Closing an energy window from both sides: 6 electrons in 5 orbitals of malonaldehyde enol with its C4–O5 bond stretched to 2.60 Å

Malonaldehyde enol (C₃H₄O₂, SMILES O=C/C=C\O, with its heavy atoms numbered from the left), with its C4–O5 bond stretched from 1.33 to 2.60 Å. It lies in the xy plane. Bond lengths in Å: C3–C4 1.34. We keep 6 electrons in 5 atom-centred combinations of RHF/6-31G orbitals, and freeze the other 32. They are 1 = p(O1), 2 = sp(C4→O5), 3 = p(O5→C4), 4 = pz(C3), 5 = pz(C4).

H = Σ h_pq E_pq + ½ Σ (pq|rs)(E_pq E_rs − δ_qr E_ps), where E_pq = a_p†a_q + b_p†b_q, and a and b annihilate up and down electrons. Our bounds are for this finite model, defined by these rounded integrals, with h_pq = h_qp, (pq|rs) = (qp|rs) = (rs|pq) and all others zero. All energies are in millihartree.
h11 = −1912, h22 = −1732, h33 = −1467, h44 = −1640, h55 = −1671, h12 = −10, h13 = 1, h23 = −63, h45 = −134
(11|11) = 757, (11|22) = 148, (11|33) = 111, (11|44) = 227, (11|55) = 152, (22|22) = 627, (22|33) = 264, (22|44) = 309, (22|55) = 539, (33|33) = 720, (33|44) = 160, (33|55) = 218, (44|44) = 609, (44|55) = 326, (55|55) = 601
(14|14) = 1, (23|23) = 6, (24|24) = 2, (25|25) = 37, (34|34) = 1, (35|35) = 1, (45|45) = 5
(11|12) = 1, (11|13) = 2, (11|23) = −1, (11|45) = −2, (22|12) = −1, (22|23) = −13, (22|45) = −15, (33|12) = −1, (33|13) = 2, (33|23) = −13, (33|45) = −3, (44|13) = 1, (44|23) = −9, (44|45) = −14, (55|12) = 1, (55|23) = −16, (55|45) = −14
(23|45) = 1, (24|25) = −3

We want a narrow window on the energy E of the lowest singlet. Is the lower bound or the trial state more at fault? The variational 2-RDM (two-electron reduced density matrix) lower bound, or bootstrap, is a semidefinite program. Its unknowns are the one- and two-body moments (expectation values), and it minimizes ⟨H⟩ under conditions that the true state meets. The moments that it finds, the minimizer, need not be those of any state. They can be taken real, and averaged over spin rotations and the changes of orbitals' signs that leave H unchanged. We start with the sum rules ⟨N⟩ = 6, ⟨E_pq N⟩ = 6⟨E_pq⟩ and ⟨S²⟩ = 0, and with ⟨O†O⟩ ≥ 0 for every O that removes two electrons (the P condition), adds two (Q) or moves one (G). At each step we try further conditions, going on to larger ones, up to a limit, if none gains much. We shortlist them by their results, and from that list keep the cheapest that gains at least three quarters as much as the best. We then try some larger trial states, and take the smallest that would gain more than that condition did. As if full CI were out of reach, we allow at most 42 coefficients.

For orbital 1, say, α1 = a1†a1, β1 = b1†b1, α1′ = 1 − α1, n1 = E11, m1 = 2 − n1, q1 = n1 − 1, S1 is its spin, and s1 projects on single occupation. A configuration lists the number of electrons in each orbital. The upper bound comes from a cheap configuration-interaction (CI) trial state, here CI with a fixed number of electrons in each group of orbitals (2 in {1}, 2 in {2,3}, 2 in {4,5}), at −6821.261. Its main configurations, with their weights rounded down, are 21111 54.7%, 21120 16.0%, 20211 11.6%, 21102 9.1%, 20202 2.8%, 22011 2.2%. We pair the orbitals whose charges are most anticorrelated in the minimizer, and later add configurations in order of their gains in perturbation theory. Numbers are computed in floating point unless they are called proved. Proved bounds are rounded outwards. Unproved energies and gains can be off by 1 in their last digit, as we round them so that they add up. Working uses the printed numbers, an expectation value given without working uses the unrounded moments, and a 0 may be a small number rounded.

Step 1. P, Q and G give −6824.240, which leaves a gap of 2.979. We show a few of the moments, rounded, in units of 10⁻⁴. We mostly pick ones that differ a lot from the trial state's, or that a test below depends on.
moment | meaning | trial state | minimizer
S2·S4 | spin correlation of sp(C4→O5) and pz(C3) | −427 | −543
S2·S5 | spin correlation of sp(C4→O5) and pz(C4) | 387 | 531
S3·S4 | spin correlation of p(O5→C4) and pz(C3) | 387 | 530
S4·S5 | spin correlation of pz(C3) and pz(C4) | −5105 | −5172
E21 | an electron from p(O1) to sp(C4→O5) | 0 | 291
E52² | a pair from sp(C4→O5) to pz(C4) | 0 | −142
E52E43 | electrons from sp(C4→O5) to pz(C4) and from p(O5→C4) to pz(C3) | 0 | 362
Against the trial state, the minimizer changes the terms of H that move no electrons by −3.70. Among the others, it saves most on moving an electron from p(O1) to sp(C4→O5) (−0.59), then a pair from sp(C4→O5) to pz(C4) (−0.52), then an electron from p(O1) to p(O5→C4) (−0.28).

Erdahl's T1 condition is ⟨O†O + OO†⟩ ≥ 0 for any sum O of products of three annihilators. The three-body terms cancel. T2 is like T1, but for products of a creator followed by two annihilators. The negative eigenvalues of the whole T1 matrix, over spin orbitals, add up to −738 in those units, with most weight on products of the orbitals 245 (16%), 345 (16%), 235 (15%) and 234 (14%). Those of T2 add up to −4337, led by 2†23 (5%), 2†35 (5%), 3†23 (5%) and 3†24 (5%).

To find the numbered tests, we scan thousands of simple inequalities at the minimizer, and pick a few that it breaks, favouring short ones with a large estimated gain.

(1) This tests the spins and occupations of p(O5→C4), pz(C3) and pz(C4) with the T1 operators u = b3a4a5, v = a2a3b3 and w = a3b4a5, writing (u,v) for ⟨u†v + vu†⟩.
(u,u) = ⟨β3α4α5 + β3′α4′α5′⟩ = ⟨1 − β3 − α4 − α5 + β3α4 + β3α5 + α4α5⟩ = 10000 − 5666 − 5331 − 4662 + 2775 + 2891 + 0 = 7
(v,v) = ⟨α2α3β3 + α2′α3′β3′⟩ = ⟨1 − α2 − α3 − β3 + α2α3 + α2β3 + α3β3⟩ = 10000 − 4346 − 5666 − 5666 + 12 + 4005 + 1663 = 2
(w,w) = ⟨α3β4α5 + α3′β4′α5′⟩ = ⟨1 − α3 − β4 − α5 + α3β4 + α3α5 + β4α5⟩ = 10000 − 5666 − 5331 − 4662 + 2775 + 2530 + 3448 = 3094
(u,v) = ⟨a4†a5†a3a2⟩ = 1
(u,w) = ⟨−a3†b4†b3a4⟩ = 353
(v,w) = ⟨a5†b4†b3a2⟩ = 182
For O = 9u + 4v − w, (O,O) = 81(7) + 16(2) + 3094 + 72(1) − 18(353) − 8(182) = −4045, which is impossible. The trial state gives 701. Mixing in 4045/4746 ≈ 85% of the trial state would repair it, so alone it can close at most that much of the gap.

(2) This tests the spins and occupations of p(O5→C4), pz(C3) and pz(C4) with the T2 operators u = a3†a4a5, v = b3†b4a5 and w = b5†b2a5.
(u,u) = ⟨α3′α4α5 + α3α4′α5′⟩ = ⟨α3 − α3α4 − α3α5 + α4α5⟩ = 5666 − 3128 − 2530 + 0 = 8
(v,v) = ⟨β3′β4α5 + β3β4′α5′⟩ = ⟨β3 − β3β4 − β3α5 + β4α5⟩ = 5666 − 3128 − 2891 + 3448 = 3095
(w,w) = ⟨β2α5β5′ + β2′α5′β5⟩ = ⟨β5 + β2α5 − β2β5 − α5β5⟩ = 4662 + 1780 − 2134 − 1206 = 3102
(u,v) = ⟨a3†b4†b3a4⟩ = −353
(u,w) = ⟨a4†b5†b2a3⟩ = 182
(v,w) = ⟨−b4†b5†b3b2⟩ = −1
For O = 20u + 2v − w, (O,O) = 400(8) + 4(3095) + 3102 + 80(−353) − 40(182) − 4(−1) = −16834, which is impossible. The trial state gives 5975. So alone it can close at most 16834/22809 ≈ 74% of the gap.

Three sets in braces give the orbitals for each of O's three factors.
A condition's cost is its number of Lagrange multipliers: one for an equation or inequality, and r(r + 1)/2 for each spin block with r rows, which makes 1000 for P, Q and G. Its least eigenvalue is that of its matrix at the current minimizer, in the moments' units, with a row for each distinct product of operators. Its gain is the rise in the bound when we add it and solve again.
To search for good orbitals for a type of condition, we estimate the gains of many choices, solve with up to three of the most promising, and list the best. Other candidates may just take the orbitals of a numbered test. In all we solve with 6 conditions, and list 5.
condition | cost | least eigenvalue | gain
(2) alone | 1 | – | 0.871
(1) alone | 1 | – | 0.815
(2) with any coefficients | 6 | −42 | 1.021
(1) with any coefficients | 6 | −43 | 0.975
T2 on {2,3}†{4}{4,5} | 24 | −63 | 1.244
We keep (2) with any coefficients, and the gap falls to 1.958.

We can also lower the upper bound. The trial state has 10 coefficients, one for each spin-adapted configuration, and we try some with more.
trial state | coefficients | fall in energy
the same CI with 11211, 12111 and 22200 added | 15 | 0.233
the same CI with 11211, 12111, 22200, 12120, 11220, 20022, 11202 and 12102 added | 20 | 0.504
CI with at most two singly occupied orbitals | 40 | −235.255
The condition gained more, so the trial state stays.

Step 2.
moment | meaning | trial state | minimizer
q5 | excess electrons in pz(C4) | −683 | −722
S2·S4 | spin correlation of sp(C4→O5) and pz(C3) | −427 | −529
S3·S5 | spin correlation of p(O5→C4) and pz(C4) | −427 | −522
E21 | an electron from p(O1) to sp(C4→O5) | 0 | 293
E54q2 | an electron from pz(C3) to pz(C4), times excess electrons in sp(C4→O5) | −1212 | −1149

The negative eigenvalues of T1 add up to −396, led by 245 (14%), 235 (11%), 345 (11%) and 234 (10%). Those of T2 add up to −2024, led by 3†24 (6%), 2†35 (6%), 2†23 (5%) and 3†23 (5%).

(3) X = −q4 − q5, or 2 less the electrons in pz(C3) and pz(C4), takes integer values, so X² ≥ X.
⟨X⟩ = ⟨−q4 − q5⟩ = −662 − (−722) = 60
⟨X²⟩ = ⟨2 − s4 − s5 + 2 q4q5⟩ = 20000 − 6876 − 6865 + 2(−3126) = 7
⟨½X(X − 1)⟩ = ½(7) − ½(60) = −26.5, which is impossible. The trial state gives 0.

(4) This tests the amplitude for moving an electron from pz(C3) to pz(C4) with the T2 operators u = b4†a2a3, v = b5†a2a3 and w = b2†a3a5.
(u,u) = ⟨α2α3β4′ + α2′α3′β4⟩ = ⟨β4 + α2α3 − α2β4 − α3β4⟩ = 5331 + 37 − 2573 − 2794 = 1
(v,v) = ⟨α2α3β5′ + α2′α3′β5⟩ = ⟨β5 + α2α3 − α2β5 − α3β5⟩ = 4639 + 37 − 1784 − 2885 = 7
(w,w) = ⟨β2′α3α5 + β2α3′α5′⟩ = ⟨β2 − β2α3 − β2α5 + α3α5⟩ = 4354 − 3990 − 1784 + 2537 = 1117
(u,v) = ⟨b5†b4 − b5†b4α2 − b5†b4α3⟩ = 4562 − 1985 − 2594 = −17
(u,w) = ⟨a5†b4†b2a2⟩ = −32
(v,w) = ⟨a5†b5†b2a2⟩ = −40
For O = 18u + 15v + w, (O,O) = 324(1) + 225(7) + 1117 + 540(−17) + 36(−32) + 30(−40) = −8516, which is impossible. The trial state gives 1059.

Braces limit O to some orbitals. Doublet or quartet limits O to that spin.
We solve with 18 conditions, and list 9. From a long list like this one we also drop some at random, but never the best of all.
condition | cost | least eigenvalue | gain
(4) alone | 1 | – | 0.114
(3) alone | 1 | – | 0.091
(3) for every choice of orbitals | 10 | – | 0.091
T2 on {2,3}†{4}{4,5} | 24 | −23 | 0.238
T2 on {4,5}†{2,3}{2,3} | 39 | −43 | 0.289
(4) for every choice of orbitals | 120 | – | 0.114
T1 on {2,3,4,5} | 220 | −45 | 0.915
quartet T2 on {2,3,4,5} | 300 | −45 | 0.928
T2 on {2,3}†{2,4}{2,3,4,5} | 355 | −41 | 0.614
We keep T1 on {2,3,4,5}, and the gap falls to 1.043.

trial state | coefficients | fall in energy
the same CI with 11211, 12111 and 22200 added | 15 | 0.233
the same CI with 11211, 12111, 22200, 12120, 11220, 20022, 11202 and 12102 added | 20 | 0.504
The condition gained more, so the trial state stays.

Step 3.
moment | meaning | trial state | minimizer
m1 | holes in p(O1) | 0 | 10
q2q4 | excess electrons in sp(C4→O5) times excess electrons in pz(C3) | 111 | 147
q2q5 | excess electrons in sp(C4→O5) times excess electrons in pz(C4) | −111 | −150
E21 | an electron from p(O1) to sp(C4→O5) | 0 | 314
E31 | an electron from p(O1) to p(O5→C4) | 0 | −264
Against the trial state, the minimizer changes the terms of H that move no electrons by −0.51. Among the others, it saves most on moving an electron from p(O1) to sp(C4→O5) (−0.64), then an electron from p(O1) to p(O5→C4) (−0.31).

The negative eigenvalues of T1 add up to −5, led by 335 (13%), 225 (10%), 334 (10%) and 235 (9%). Those of T2 add up to −169, led by 3†22 (15%), 2†33 (15%), 2†23 (11%) and 3†23 (9%).

We can ask that a few orbitals have a positive reduced density matrix, with only the electron numbers and spins that the other orbitals can complete. Its higher moments are new unknowns, shared with any other condition on those orbitals. A density matrix has a row for each allowed state. Higher moments are chosen to make the least eigenvalue as large as possible, even where kept conditions share them.
We solve with 7 conditions, and list 3.
condition | cost | least eigenvalue | gain
density matrices of {2,3,4}, {2,3,5} and {2,4,5} | 273 | −1.5 | 0.458
quartet T2 on {2,3,4,5} | 300 | −0.47 | 0.020
T2 on {1,2,3} | 423 | 0 | 0.000
The last addition has cut the gain of quartet T2 on {2,3,4,5} from 0.928 to 0.020. We keep the density matrices of {2,3,4}, {2,3,5} and {2,4,5}, and the gap falls to 0.585.

trial state | coefficients | fall in energy
the same CI with 11211, 12111 and 22200 added | 15 | 0.233
the same CI with 11211, 12111, 22200, 12120, 11220, 20022, 11202 and 12102 added | 20 | 0.504
We move to the same CI with 11211, 12111, 22200, 12120, 11220, 20022, 11202 and 12102 added, at −6821.765, and the gap falls to 0.081.

We stop here, as the gap is under 0.3.

T2′ extends T2 by letting each of its two squares add its own single annihilators, on any of the same orbitals, to O.
These three additions cost 499. Leaving out each addition in turn would lose 0.000, 0.003 and 0.458. So (2) with any coefficients could now be dropped. For comparison, with the last trial state, P, Q and G would leave 0.504 with all of T1 at a cost of 875, or 0.103 with all of T2′ at a cost of 10455.

For the conditions that we kept, the Lagrange multipliers write H as a constant plus terms with nonnegative expectation values (a sum-of-squares certificate, too long to print). Rounding them and the trial state, checking in exact arithmetic and rounding the result outwards proves −6821.846 ≤ E ≤ −6821.764.
Evaluating the certificate in the trial state shows where the remaining gap is, rounded so as to add up: 0.055 in P, 0.006 in Q, 0.007 in G, 0.001 in T1 on {2,3,4,5} and 0.012 in the density matrices of {2,3,4}, {2,3,5} and {2,4,5}. The other condition has under 0.001. Full CI, which is affordable here, gives −6821.765, so 0.000 of the gap is the trial state's own error.